Twelve pairs in 24 levels of a rectangular box, with a separable coupling

A grain has 24 twofold levels at ε₁, …, ε₂₄ = 0, 0.5, 2.8, 4, 5.5, 7, 8.3, 8.8, 9, 10, 10.5, 12, 13, 14, 14.5, 18, 18.8, 19, 19.5, 20, 20.3, 20.5, 22.3, 23. With b_i† creating a pair in level i and n_i = b_i†b_i = 0 or 1, H = Σ 2ε_i n_i − Σ G_ij b_i†b_j, where G_ij = 0.8·ij/576. Bound the lowest energy E of 24 electrons that are all paired (2,704,156 states).

Bounds are rounded outwards (lower ones down, upper ones up). Gaps come from the printed numbers.

The best single filling of twelve levels gives E ≤ 156.8 − 65/72 ≤ 155.898. Second-order perturbation theory lowers that by 0.217²/1.97 + 0.233²/3.93 + 0.25²/4.89 + 0.367²/16.5 + … (144 terms) ≈ 0.341, to 155.557, which the bounds below show to be over E. ⟨H⟩ is linear in the positive matrix P_ij = ⟨b_i†b_j⟩ of trace 12, and a single pair's energies are ≥ −0.01, 0.99, 5.58, 7.96, …, so E ≥ 12·(−0.01) = −0.12. Yang's cap of 12·13/24 = 13/2 on P's eigenvalues gives E ≥ (13/2)·(−0.01) + (11/2)·0.99 ≥ 5.38.

Projected BCS gives E ≤ 155.312, a gain of 0.586 on the single filling, and gaps are shares of that. Minimizing ⟨H⟩ under more and more conditions that every state obeys (⪰ 0 marks a Gram matrix) gives lower bounds:
(1) P ⪰ 0, ⟨n_i⟩ ≤ 1 and Σ⟨n_i⟩ = 12 (300 moments, 0.1 s): E ≥ 142.790, gap 2137%. This optimum has |P(1,2)| = 1.00, above √((1 − ⟨n₁⟩)(1 − ⟨n₂⟩)) = √((1 − 1.00)(1 − 1.00)), which (2) forbids.
(2) Holes, ⟨b_i b_j†⟩ ⪰ 0 (300 moments, 0.1 s): E ≥ 155.254, gap 9.9%.
(3) Positive density matrices for all 276 sets of two levels (576 moments, 0.9 s): E ≥ 155.254, no gain to these digits.
(4) ⟨n_i n_j⟩ ⪰ 0 and Σ_j ⟨n_i n_j⟩ = 12⟨n_i⟩ (576 moments, 1 s): E ≥ 155.256, gap 9.6%.
(5) The 48 matrices ⟨m b_i†b_j + (1 − m) b_j b_i†⟩ ⪰ 0, with m = n_k or 1 − n_k and i, j ≠ k (576 moments, 2 s): E ≥ 155.256, no gain to these digits.
At (5), dropping (2) gives 155.255, (3) gives 155.254 and (4) gives 155.254.

Some of the moments at some of these optima (uncertified), beside the trial states':
optimum | (1) | (2) | (4) | projected BCS
⟨n₁⟩ | 1.00 | 1.00 | 1.00 | 1.00
⟨n₉⟩ | 1.00 | 0.99 | 0.99 | 0.99
⟨n₁₀⟩ | 1.00 | 0.99 | 0.99 | 0.99
⟨n₁₁⟩ | 1.00 | 0.98 | 0.98 | 0.98
⟨n₁₂⟩ | 0.38 | 0.90 | 0.90 | 0.94
⟨n₁₃⟩ | 0.17 | 0.07 | 0.06 | 0.04
⟨n₁₄⟩ | 0.10 | 0.03 | 0.02 | 0.02
⟨n₁₅⟩ | 0.09 | 0.02 | 0.02 | 0.02
⟨n₁₆⟩ | 0.03 | 0.01 | 0.01 | 0.005
⟨n₂₄⟩ | 0.02 | 0.004 | 0.004 | 0.003
P(12,1) | 0.62 | 0.0009 | 0.0008 | 0.0008
P(12,11) | 0.62 | 0.05 | 0.04 | 0.03
P(12,13) | 0.25 | 0.22 | 0.22 | 0.14
P(12,14) | 0.20 | 0.13 | 0.12 | 0.10
P(12,24) | 0.10 | 0.04 | 0.04 | 0.04
P's top eigenvalue | 12.00 | 1.19 | 1.18 | 1.15

In all, E is 155.256 to 155.312, with the lower bound from step (4), whose own certificate isn't printed. Other sectors are bounded by separate runs of step (5) and of the trial states. A single electron added to level 13 blocks it and brings ε = 13, for an energy of 168.420 to 168.441, while 12 pairs have 155.256 to 155.312 and 13 have 180.785 to 180.876. The first minus the mean of the other two, an odd–even difference, is 0.326 to 0.421, so an unpaired electron in this level costs energy.